Is there a bond in the 11mφu state of He₂³⁺?

An electron in ℝ³ has H = −½Δ − 2/r_A − 2/r_B in atomic units, with A and B fixed R apart. In ξ = (r_A+r_B)/R and η = (r_B−r_A)/R, the level that becomes 11m in the united atom, 11mφu, has axial angular momentum m = 3, one node in ξ and 6 nodes in η. With its energy E(R), does W = E + 4/R have a well, or dip under its limit at infinite R?

Bounds are rounded outwards (lower ones down, upper ones up), with distances after "good to" rounded up. The percentage and the limit on t come from the printed numbers, and are rounded down.

At large R, 11mφu becomes the symmetric pair of n = 8 parabolic states with n₁ = 1, n₂ = 3, at −1/32. There W ≈ −1/32 + 2/R − 24/R² + 624/R³ (uncertified), which repels at long range through the charges 2 and 1 of the fragments.

With E = −2p²/R², 2r_Ar_B(H−E) is the sum of X = −∂(ξ²−1)∂ + 9/(ξ²−1) + p²(ξ²−1) − 4Rξ on ξ > 1 and Y = −∂(1−η²)∂ + 9/(1−η²) + p²(1−η²) on |η| < 1. X's second eigenvalue α and Y's seventh β grow with p and cancel at the level, so 11mφu lies above a trial energy exactly when α + β > 0 there. On Laguerre and Legendre series, X and Y are diagonal plus a sum of squares. Dropping the squares beyond a cut gives exact floors under α and β, and zeroing the coefficients beyond it gives ceilings. At R = 63, cuts at N Laguerre and L Legendre terms of the right parity give:
N | L | W ≥ | W ≤ | above −1/32?
3 | 5 | −0.0114 | −0.0028 | yes
4 | 6 | −0.0066 | −0.0044 | yes
4 | 7 | −0.0050 | −0.0045 | yes
5 | 8 | −0.0046 | −0.0045 | yes

By the virial theorem the product RE falls as R grows, with slope −⟨−½Δ⟩. So a floor under E at R keeps W ≥ −1/32 inwards as far as (RE + 4)/(−1/32). From R = 300:
E(300) ≥ −0.0382, so RW ≥ 300×(−0.0382) + 4 = −7.46, good to 239.
E(239) ≥ −0.0401, so RW ≥ 239×(−0.0401) + 4 = −5.5839, good to 179.
E(179) ≥ −0.0432, so RW ≥ 179×(−0.0432) + 4 = −3.7328, good to 120.
E(120) ≥ −0.0496, so RW ≥ 120×(−0.0496) + 4 = −1.952, good to 63.
E(63) ≥ −0.0681, so RW ≥ 63×(−0.0681) + 4 = −0.2903, good to 10.
E(10) ≥ −0.0672, so RW ≥ 10×(−0.0672) + 4 = 3.328, which isn't negative.
These 6 steps (40 ms) prove W ≥ −1/32 for all R ≤ 300. They exclude neither a well above −1/32 nor one beyond 300. The 2/R alone would allow steps of 2/(1/32) ≈ 64; the first is 61, and the shortest but the last 53.

At R = 63, E ≤ −0.06807 lies at least 0.0368 under −1/32, which is at least 57.9% of the repulsion 4/63. Multiplying both charges by t and dividing R by t multiplies E by t² and the repulsion by t³, so 11mφu would dip under its limit for t < 0.579.